A ladder of bounds on the lowest ¹A₁g, ³E₁u and ¹E₁u levels of two electrons on six charges 3/4 (regular hexagon, R = 2.5 bohr)

Two electrons move in the continuum around fixed point charges: X(1), X(2), X(3), X(4), X(5) and X(6) go round a regular hexagon of side R, where R = 2.5. In atomic units Ĥ = h₁ + h₂ + 1/r₁₂, with h = −∇²/2 − (3/4)/r_X(1) − (3/4)/r_X(2) − (3/4)/r_X(3) − (3/4)/r_X(4) − (3/4)/r_X(5) − (3/4)/r_X(6). Energies omit the Coulomb energy among the centres, 6·(9/16)/2.5 + 6·(9/16)/4.33 + 3·(9/16)/5 ≈ 2.467. The point group is D6h, with X(1) at (2.50, 0, 0) and the others placed by symmetry. In each of the sectors ¹A₁g (totally symmetric), ³E₁u (transforming like x) and ¹E₁u, the levels are E₀ ≤ E₁ ≤ …, with each multiplet counted once. Enclose E₀.

Bounds are rounded outwards (lower ones and ρ down, upper ones up). Percentage gaps come from the printed numbers.

The simplest bound unites the centres. With the hydrogen-like g_A = −∇²/2 − 4.5/r_A, h = (1/6)g_X(1) + (1/6)g_X(2) + (1/6)g_X(3) + (1/6)g_X(4) + (1/6)g_X(5) + (1/6)g_X(6), so dropping the repulsion and filling each g's shells gives at least −20.25 for singlets (1s²) and −12.65625 for triplets (1s 2s). The states of h below −0.52 are counted by the eigenvalues above 1 of its Birman–Schwinger kernel. Expanding that in 1224 Sturmians, with a bound on the rest, shows that eigenvalue number 24 is at most 0.965, so there are only 23: 4×a₁g + 3×e₁u + 2×e₂g + 3×a₂u + b₁u + e₁g + b₂u + e₂u. Gaussian orbitals |i⟩ approximate those, and e₁g + a₁g + b₁u + e₁u + b₂u more allow for correlation. Bounds on their residuals prove h ≥ Σ eᵢ|i⟩⟨i| − 0.52(1 − P), where P projects on all 30. These are the main ones used below, with their radius about the centre of charge and their e:

orbital | √⟨r²⟩ | e
1a₁g | 2.37 | −1.5725
1e₁u | 2.75 | −1.3754
1e₂g | 3.13 | −1.0911
2a₁g | 3.4 | −0.9329
3a₁g | 4.1 | −0.7691
2e₁u | 4.9 | −0.7159

¹A₁g has 5·6/2 (a₁g⊗a₁g) + 4·5/2 (e₁u⊗e₁u) + 2·3/2 (e₂g⊗e₂g) + 3·4/2 (a₂u⊗a₂u) + 2·3/2 (b₁u⊗b₁u) + 2·3/2 (e₁g⊗e₁g) + 2·3/2 (b₂u⊗b₂u) + 1·2/2 (e₂u⊗e₂u) = 44 configurations. ³E₁u has 5·4 (a₁g⊗e₁u) + 4·2 (e₁u⊗e₂g) + 2·2 (e₂g⊗b₁u) + 2·2 (e₂g⊗b₂u) + 3·2 (a₂u⊗e₁g) + 2·1 (e₁g⊗e₂u) = 44 configurations. ¹E₁u has 5·4 (a₁g⊗e₁u) + 4·2 (e₁u⊗e₂g) + 2·2 (e₂g⊗b₁u) + 2·2 (e₂g⊗b₂u) + 3·2 (a₂u⊗e₁g) + 2·1 (e₁g⊗e₂u) = 44 configurations. Without repulsion a configuration has its bare energy, the sum of its e. A state with an electron outside P is only known to lie above −1.5725 − 0.52 = −2.0925, a ceiling on every bound from these orbitals. Bazley's projection restores part of the repulsion: by Cauchy–Schwarz, 1/r₁₂ is at least the operator that is (Q r₁₂ Q)⁻¹ on a set Q of configurations and 0 elsewhere, so that replacement lowers every level.

Alone in Q, a configuration is lifted by 1/⟨r₁₂⟩, which is less than its true ⟨1/r₁₂⟩, while the others stay at their bare energies. The lowest few are:

sector | configuration | bare | ⟨r₁₂⟩ | bare + 1/⟨r₁₂⟩ | ⟨1/r₁₂⟩
¹A₁g | (1a₁g)² | −1.5725 − 1.5725 = −3.1450 | 3.087 | −2.82 | 0.416
¹A₁g | (1e₁u)² | −1.3754 − 1.3754 = −2.7508 | 3.460 | −2.46 | 0.431
¹A₁g | 1a₁g 2a₁g | −1.5725 − 0.9329 = −2.5054 | 3.633 | −2.23 | 0.396
¹A₁g | 1a₁g 3a₁g | −1.5725 − 0.7691 = −2.3416 | 4.479 | −2.12 | 0.274
³E₁u | 1a₁g 1e₁u | −1.5725 − 1.3754 = −2.9479 | 4.044 | −2.70 | 0.276
³E₁u | 1e₁u 1e₂g | −1.3754 − 1.0911 = −2.4665 | 3.879 | −2.21 | 0.308
³E₁u | 1e₁u 2a₁g | −1.3754 − 0.9329 = −2.3083 | 4.181 | −2.07 | 0.297
³E₁u | 1a₁g 2e₁u | −1.5725 − 0.7159 = −2.2884 | 5.079 | −2.09 | 0.235
¹E₁u | 1a₁g 1e₁u | −1.5725 − 1.3754 = −2.9479 | 2.660 | −2.57 | 0.491
¹E₁u | 1e₁u 1e₂g | −1.3754 − 1.0911 = −2.4665 | 3.796 | −2.20 | 0.384
¹E₁u | 1e₁u 2a₁g | −1.3754 − 0.9329 = −2.3083 | 3.754 | −2.04 | 0.347
¹E₁u | 1a₁g 2e₁u | −1.5725 − 0.7159 = −2.2884 | 5.038 | −2.09 | 0.265

With Q made of all configurations of the lowest orbitals (36 s in all), each sector's first two levels are bounded as follows:

orbitals | size of Q in ¹A₁g | E₀ ≥ | E₁ ≥ | size of Q in ³E₁u | E₀ ≥ | E₁ ≥ | size of Q in ¹E₁u | E₀ ≥ | E₁ ≥
1 | 1 | −2.8211 | −2.7508 | 0 | −2.9479 | −2.4665 | 0 | −2.9479 | −2.4665
3 | 2 | −2.8157 | −2.5054 | 1 | −2.7007 | −2.4665 | 1 | −2.5720 | −2.4665
5 | 3 | −2.8151 | −2.5054 | 2 | −2.6973 | −2.3083 | 2 | −2.5640 | −2.3083
6 | 4 | −2.8140 | −2.5054 | 2 | −2.6973 | −2.3083 | 2 | −2.5640 | −2.3083
8 | 7 | −2.8069 | −2.3914 | 4 | −2.6919 | −2.2884 | 4 | −2.5633 | −2.2884
13 | 13 | −2.8053 | −2.3836 | 10 | −2.6894 | −2.1908 | 10 | −2.5555 | −2.1537
23 | 29 | −2.8041 | −2.3811 | 26 | −2.6885 | −2.1847 | 26 | −2.5543 | −2.1479
26 | 36 | −2.8031 | −2.3795 | 33 | −2.6882 | −2.1845 | 33 | −2.5528 | −2.1475
30 | 44 | −2.8026 | −2.3752 | 44 | −2.6870 | −2.1819 | 44 | −2.5492 | −2.1443

For a normalized ψ of K symmetrized correlated Gaussians, λ = ⟨Ĥ⟩ is an upper bound and r = (Ĥ − λ)ψ is the residual. If λ < ρ ≤ E₁, then (Ĥ − E₀)(Ĥ − ρ) ≥ 0, which gives Temple's E₀ ≥ λ − ‖r‖²/(ρ − λ). Even with half its kinetic energy, h is certified to stay above −1.96. So with T the electrons' kinetic energy and any s > 0, Ĥ + c ≥ (T + s)/2 for c = 3.92 + s/2. Dividing the product by Ĥ + c discounts the residual's short wavelengths, and gives the weighted bound E₀ ≥ λ − μ(ρ + c)/(ρ − λ) for a certified μ ≥ 2⟨r|(T + s)⁻¹|r⟩. Both norms are rounded up far enough to cover the rounding of λ.

¹A₁g has ρ = −2.376, s = 0.5 and c = 4.17:

K | λ | ‖r‖² | μ | Temple's bound | weighted bound | seconds
1 | −2.754 | 0.294 | 0.0929 | −3.532 | −3.195 | 0.08
2 | −2.780 | 0.210 | 0.0374 | −3.300 | −2.947 | 0.1
4 | −2.7913 | 0.162 | 0.0171 | −3.182 | −2.8652 | 0.4
8 | −2.7963 | 0.0869 | 0.00400 | −3.004 | −2.8134 | 1
16 | −2.79771 | 0.0471 | 0.000683 | −2.910 | −2.80062 | 2.7
32 | −2.797922 | 0.0179 | 0.000102 | −2.8404 | −2.798356 | 10
64 | −2.7979541 | 0.00772 | 9.53×10⁻⁶ | −2.8163 | −2.7979947 | 38

In the last row ρ − λ = 0.4219541, so the weighted bound subtracts 9.53×10⁻⁶·1.794/0.4219541 ≤ 0.0000406.

³E₁u has ρ = −2.182, s = 0.5 and c = 4.17:

K | λ | ‖r‖² | μ | Temple's bound | weighted bound | seconds
2 | −2.661 | 0.264 | 0.0472 | −3.213 | −2.857 | 0.2
4 | −2.6785 | 0.168 | 0.0142 | −3.017 | −2.7354 | 0.4
8 | −2.6825 | 0.112 | 0.00552 | −2.907 | −2.7045 | 0.9
16 | −2.68439 | 0.0627 | 0.00127 | −2.810 | −2.68942 | 2.4
32 | −2.684801 | 0.0267 | 0.000206 | −2.7380 | −2.685616 | 9.0
64 | −2.6848694 | 0.0119 | 2.41×10⁻⁵ | −2.7086 | −2.6849647 | 32
128 | −2.6848772 | 0.00465 | 2.78×10⁻⁶ | −2.69413 | −2.6848882 | 150

In the last row ρ − λ = 0.5028772, so the weighted bound subtracts 2.78×10⁻⁶·1.988/0.5028772 ≤ 0.0000110.

¹E₁u has ρ = −2.145, s = 1 and c = 4.42:

K | λ | ‖r‖² | μ | Temple's bound | weighted bound | seconds
2 | −2.508 | 0.275 | 0.0516 | −3.266 | −2.832 | 0.3
4 | −2.520 | 0.218 | 0.0299 | −3.102 | −2.702 | 0.6
8 | −2.5356 | 0.134 | 0.00777 | −2.879 | −2.5809 | 1.5
16 | −2.5386 | 0.0605 | 0.00185 | −2.693 | −2.5493 | 3.4
32 | −2.53940 | 0.0357 | 0.000336 | −2.6300 | −2.54134 | 9.9
64 | −2.539531 | 0.0146 | 5.62×10⁻⁵ | −2.5766 | −2.539856 | 32
128 | −2.5395504 | 0.00723 | 6.41×10⁻⁶ | −2.5579 | −2.5395874 | 120

In the last row ρ − λ = 0.3945504, so the weighted bound subtracts 6.41×10⁻⁶·2.275/0.3945504 ≤ 0.0000370.

Here are the lower bounds together. In brackets is each one's gap to the best upper bound, relative to the ionization energy (the ion's ground energy, from a separate trial function, less this level's upper bound: −1.572 + 2.797 = 1.225 for ¹A₁g, −1.572 + 2.684 = 1.112 for ³E₁u, −1.572 + 2.539 = 0.967 for ¹E₁u).

method | ¹A₁g | ³E₁u | ¹E₁u
united centres | −20.25 (1425%) | −12.657 (897%) | −20.25 (1831%)
bare | −3.1450 (28%) | −2.9479 (24%) | −2.9479 (42%)
Bazley, one configuration | −2.8211 (1.9%) | −2.7007 (1.4%) | −2.5720 (3.4%)
Bazley, 30 orbitals | −2.8026 (0.38%) | −2.6870 (0.19%) | −2.5492 (1.0%)
Temple | −2.8163 (1.5%) | −2.69413 (0.83%) | −2.5579 (1.9%)
weighted | −2.7979947 (0.0033%) | −2.6848882 (0.00099%) | −2.5395874 (0.0038%)
E₀ ∈ | [−2.7979947, −2.7979541] | [−2.6848882, −2.6848772] | [−2.5395874, −2.5395504]

³E₁u − ¹A₁g is in [0.1130659, 0.1131175], and the first row whose bound on ³E₁u proves that order is "Bazley, one configuration". ¹E₁u − ¹A₁g is in [0.2583667, 0.2584443], and the first row whose bound on ¹E₁u proves that order is "Bazley, one configuration". Adding at least 2.466 for the centres puts ¹A₁g above −0.332, at least 0.230 above separated centres with one 1s electron on a charge 3/4 and one 1s electron on another charge 3/4 (−9/32 − 9/32 = −0.5625). Adding at least 2.466 for the centres puts ³E₁u above −0.219, at least 0.343 above separated centres with one 1s electron on a charge 3/4 and one 1s electron on another charge 3/4. The lowest triplet is ³E₁u, as the same methods give ³A₂g ≥ −2.4648, ³E₂g ≥ −2.3826, ³A₂u ≥ −2.3153 and at least −2.2579 in every other sector. The last trial functions have these means, which are not bounds (Σ runs over the electrons, and equivalent centres are averaged):

state | kinetic energy | r₁₂ | 1/r₁₂ | Σ1/r_X(1)
¹A₁g | 0.627 | 3.90 | 0.298 | 0.827
³E₁u | 0.792 | 4.38 | 0.251 | 0.828
¹E₁u | 0.775 | 3.49 | 0.345 | 0.813